The kinetic energy of H₂CNF from density matrices under an energy cap

H₂CNF has a symmetric H₂C–N unit in the yz plane, with z pointing from C to N, and F turned about z by τ from the +y side. It has C–H = 1.10 Å, C–N = 1.27 Å, N–F = 1.39 Å, ∠HCN = 119°, ∠CNF = 109° and τ = 0°. Ĥ is the Coulomb Hamiltonian of 8 electrons (16 more are frozen) in 8 orbitals: 1a″² 9a′² 10a′² 2a″² of Hartree–Fock (RHF) in cc-pVDZ, and the lowest 4 of the 5 virtual combinations closest to the STO-3G space. Its rounded integrals define a finite-basis problem, not the continuum one. Energies are in mEh, with totals counted from E(RHF) = −192.831 Eh. The Fock levels are 1a″ −684 (82% on F), 9a′ −597 (46% on F), 10a′ −491 (64% on N), 2a″ −459 (43% on N), 3a″ 220 (56% on C), 11a′ 356 (50% on N), 12a′ 541 (55% on H) and 13a′ 705 (43% on C). Percentages are uncertified weights of orbitals on sets of like atoms and, below, of vectors in excitations i → a of the RHF determinant (only the largest are listed).

ψ is the lowest of 900 ¹A′ states (in Cs), and A is the kinetic energy, ½Σp² over the 8 active electrons (in Eh). Operators are projected on these states. Enclose ⟨A⟩ in ψ by semidefinite programs over the 583 elements of the one- and two-electron density matrices, given the electron number N, the spin S and an upper bound U on the energy. Bounds are rounded outwards. Widths are taken from the printed bounds; other table entries, intermediate steps and diagnostics use unrounded values.

The one-electron matrix of A has the rounded eigenvalues 1.24, 1.32, 2.18, 2.31, 2.65, 2.79, 3.39, 4.53. Filling the unrounded ones from either end with 4 pairs gives A₋ = 14.1 ≤ A ≤ A₊ = 26.8. Shell by shell, RHF gives 2×2.784 (1a″) + 2×2.216 (9a′) + 2×2.234 (10a′) + 2×1.780 (2a″) ≈ 18.03. Every state has ⟨O†O⟩ ≥ 0 for O ~ aa (D), a†a† (Q) and a†a (G), and ⟨O†O + OO†⟩ ≥ 0 for aaa (T1) and a†aa (T2). For O ~ a†a that keep its spin and spatial symmetry, the eigenstate ψ also obeys 13 Brillouin equations ⟨[Ĥ, O]⟩ = 0 (B) and, being the lowest, stability, ⟨[O†, [Ĥ, O]]⟩ ≥ 0 (St). So ⟨A⟩ lies between the extremes of A over all density matrices that pass these tests and have ⟨Ĥ⟩ ≤ U; no gap is needed. With U = −45.20, from full CI, verified dual solutions give these intervals, whose widths are in units of 0.0755, the distance from RHF's 18.0299 to the uncertified true 18.1054:
conditions | largest block | seconds | energy ≥ | ⟨A⟩ | width
D and occupations ≤ 2 | 21 | 0.25 | −2787 | [14.9, 26.7] | 160
DQ | 21 | 0.31 | −244 | [17.2, 21.3] | 54
DQG | 34 | 0.68 | −50.1 | [17.86, 18.36] | 6.6
DQG + B | 34 | 0.64 | −50.1 | [18.03, 18.21] | 2.4
DQG + T1 + T2 | 260 | 24 | −45.35 | [18.063, 18.149] | 1.1
DQG + T1 + T2 + B | 260 | 25 | −45.35 | [18.092, 18.121] | 0.38

B removes 64% of the DQG width. It cannot raise the energy bound, since the relaxed set is closed under orbital rotations. T1 and T2 take the distance from that bound to U from 4.9 to 0.15, for which a square-root law predicts a width of 0.5×√(0.15/4.9) ≈ 0.087; it is 0.086. Keeping occupations between 0 and 2, DQG + B gives [18.01, 18.30] without D, [18.01, 18.29] without Q and [17.7, 21.2] without G.

On states of this N and S, with the squares O†O sorted by O's spin, the DQG certificates read, with rounded multipliers, A − 17.86 ⪰ 0.0237(U − Ĥ) + squares, whose mean in ψ includes 59% from singlet G, 22% from triplet G and 10% from singlet D; and 18.36 − A ⪰ 0.0274(U − Ĥ) + squares, whose mean in ψ includes 56% from singlet G, 21% from triplet G and 12% from singlet D. DQG's extreme one-electron density matrices (uncertified) differ most in:
element | of A | at the minimum | in ψ | at the maximum
10a′–11a′ | 0.6 | −0.071 | 0.010 | 0.096
2a″–3a″ | 0.49 | −0.086 | −0.032 | 0.010
9a′–11a′ | 0.47 | −0.035 | 0.006 | 0.053
1a″–3a″ | 0.2 | −0.046 | −0.010 | 0.001
The minimum has |⟨[Ĥ, O]⟩| = 91 for the rotation of 10a′ into 11a′, and a violated doublet T2 condition, led by a†(3a″) a(3a″) a(11a′). The maximum has |⟨[Ĥ, O]⟩| = 100 for the rotation of 10a′ into 11a′, and a violated doublet T2 condition, led by a†(3a″) a(3a″) a(2a″).

Looser caps give these intervals, beside the extremes over genuine states under the same cap:
cap U | all ¹A′ states (uncertified) | DQG | DQG + B | DQG + B + St
none | – | [14.1, 26.8] | [15.9, 25.8] | [17.4, 23.9]
0 (RHF) | [17.4, 18.9] | [17.3, 19.0] | [17.92, 18.56] | [17.92, 18.56]
−44.3 (CISD) | [18.00, 18.21] | [17.84, 18.39] | [18.02, 18.22] | [18.02, 18.22]
−45.20 (full CI) | [18.094, 18.117] | [17.86, 18.36] | [18.03, 18.21] | [18.03, 18.21]

Under the RHF cap, DQG + B gives a narrower interval than perfect knowledge of which density matrices belong to states would. With no cap, B and St leave 51% of DQG's interval, and B alone 78%. The RHF value, 18.0299, is first excluded by DQG + B, and DQG + T1 + T2 + B proves that correlation in this space raises ⟨A⟩ by 0.062 to 0.092 Eh.